Nucleation of superconductivity at a surface in a reversing magnetic field

The linearized Ginzburg–Landau operator H = −∂²/∂x² + (−i∂/∂y − A(x))² + V(x) acts in the continuum half-plane, with ∂ψ/∂x = 0 at x = 0. The field B = A′ is −2 for 0 < x < 1, 0.5 for 1 < x < 2 and 1 for x > 2, and A(0) = 0. V is −0.5 for 0 < x < 1, and otherwise 0. Enclose E, the bottom of the spectrum.

Bounds are rounded outwards (lower ones down, upper ones up), and the least values of G and the parabolas' minima are rounded down. Gaps come from the printed numbers.

Here A = −2x, ½x − 2.5 and x − 3.5 in turn. For ψ = e^(iky)f(x), the potential for f is (A − k)² + V, with lowest level E(k).

From above, take f = 16 − x² on 0 < x < 4, and 0 elsewhere.
x | ∫f² | ∫f′² | ∫Af² | ∫A²f²
0 to 1 | 3683/15 | 4/3 | −721/3 | 33212/105
1 to 2 | 2813/15 | 28/3 | −3979/12 | 247843/420
2 to 4 | 1696/15 | 224/3 | −1616/15 | 12728/105
The best k is ⟨A⟩ ≈ −1.24448, with energy 0.1563 + 1.8816 − 1.5487 − 0.2248 (the last from V), so E ≤ 0.265.

At k = −1.2, for any continuous F, expanding ∫(f′ + Ff)² ≥ 0 bounds E(k) by the least of G = F′ − F² + (A + 1.2)² + V.
x | F | G | least
0 to 0.25 | 0.08x | 1.02 − 4.8x + 3.9936x² | 0.069
0.25 to 0.5 | −0.12 + 0.56x | 1.4856 − 4.6656x + 3.6864x² | 0.074
0.5 to 0.75 | −0.16 + 0.64x | 1.5544 − 4.5952x + 3.5904x² | 0.084
0.75 to 1 | −0.13 + 0.6x | 1.5231 − 4.644x + 3.64x² | 0.087
1 to 1.25 | 0.67 − 0.2x | 1.0411 − 1.032x + 0.21x² | 0.079
1.25 to 1.5 | 0.52 − 0.08x | 1.3396 − 1.2168x + 0.2436x² | 0.062
1.5 to 1.75 | 0.28 + 0.08x | 1.6916 − 1.3448x + 0.2436x² | 0.084
1.75 to 2 | 0.07 + 0.2x | 1.8851 − 1.328x + 0.21x² | 0.069
2 to 2.25 | −0.33 + 0.4x | 5.5811 − 4.336x + 0.84x² | 0.077
2.25 to 2.5 | −0.6 + 0.52x | 5.45 − 3.976x + 0.7296x² | 0.070
2.5 to 2.75 | −0.8 + 0.6x | 5.25 − 3.64x + 0.64x² | 0.080
2.75 to 3 | −0.8 + 0.6x | 5.25 − 3.64x + 0.64x² | 0.074
above 3 | −1.4 + 0.8x | 4.13 − 2.36x + 0.36x² | 0.262
The boundary term has the right sign, as F(0) = 0 ≥ 0, so E(−1.2) ≥ 0.062, against an uncertified estimate of 0.226.

Outside −4.5 ≤ k ≤ 2.5, |A − k| ≥ 2.5 for 0 ≤ x ≤ 2. Any zero of A − k then has 2.5 magnetic lengths of uniform field on each side. Cut out with Neumann ends, that oscillator starts above 0.98|B|, and the potential is higher everywhere else, so E(k) ≥ 0.98. In between, E(k) − k² is a minimum of functions linear in k, so it's concave and lies above its chords. Fine step potentials bound E(k) at each node:
k | E(k) ≥ | parabola below E back to the last node (rounded) | its minimum
−4.5 | 9.073 | – | –
−1.7 | 0.382 | k² + 3.0961k + 2.7553 | 0.382 at −1.7
−1.3 | 0.228 | k² + 2.6150k + 1.9375 | 0.227 at −1.31
−1.21 | 0.225 | k² + 2.4767k + 1.7577 | 0.224 at −1.238
−1 | 0.263 | k² + 2.3910k + 1.6540 | 0.224 at −1.20
0 | 0.971 | k² + 1.7080k + 0.9710 | 0.241 at −0.85
1.2 | 0.999 | k² − 1.1767k + 0.9710 | 0.624 at 0.59
2.5 | 0.999 | k² − 3.7000k + 3.9990 | 0.576 at 1.85
The weakest stretch, −1.3 to −1.21, gives E ≥ 0.224.

Finite elements at k = −1.233 give E ≤ 0.22550. Adding nodes where the bound is weakest, with each E(k) bounded to five places:
nodes | weakest k | lower | gap/max abs(B) | seconds
2 | −0.42 | −7.6 | 3.9 | 0.6
4 | 1.24 | −0.58 | 0.40 | 1
7 | −1.21 | 0.2199 | 0.0028 | 2
9 | −1.23 | 0.22534 | 8.0e-5 | 2
With 9 nodes, the parabolas stay above the unrounded upper bound outside [−1.3, −1.21], so any minimizing k lies there.

At k = −1.233, ⟨x⟩ ≈ 1.10, ⟨(A − k)²⟩ ≈ 0.343 and E″ ≈ 1.4, and the regions hold 0.5306, 0.3202 and 0.1492 of the state (uncertified). The band dips at least 0.774 below the bulk Landau level 1.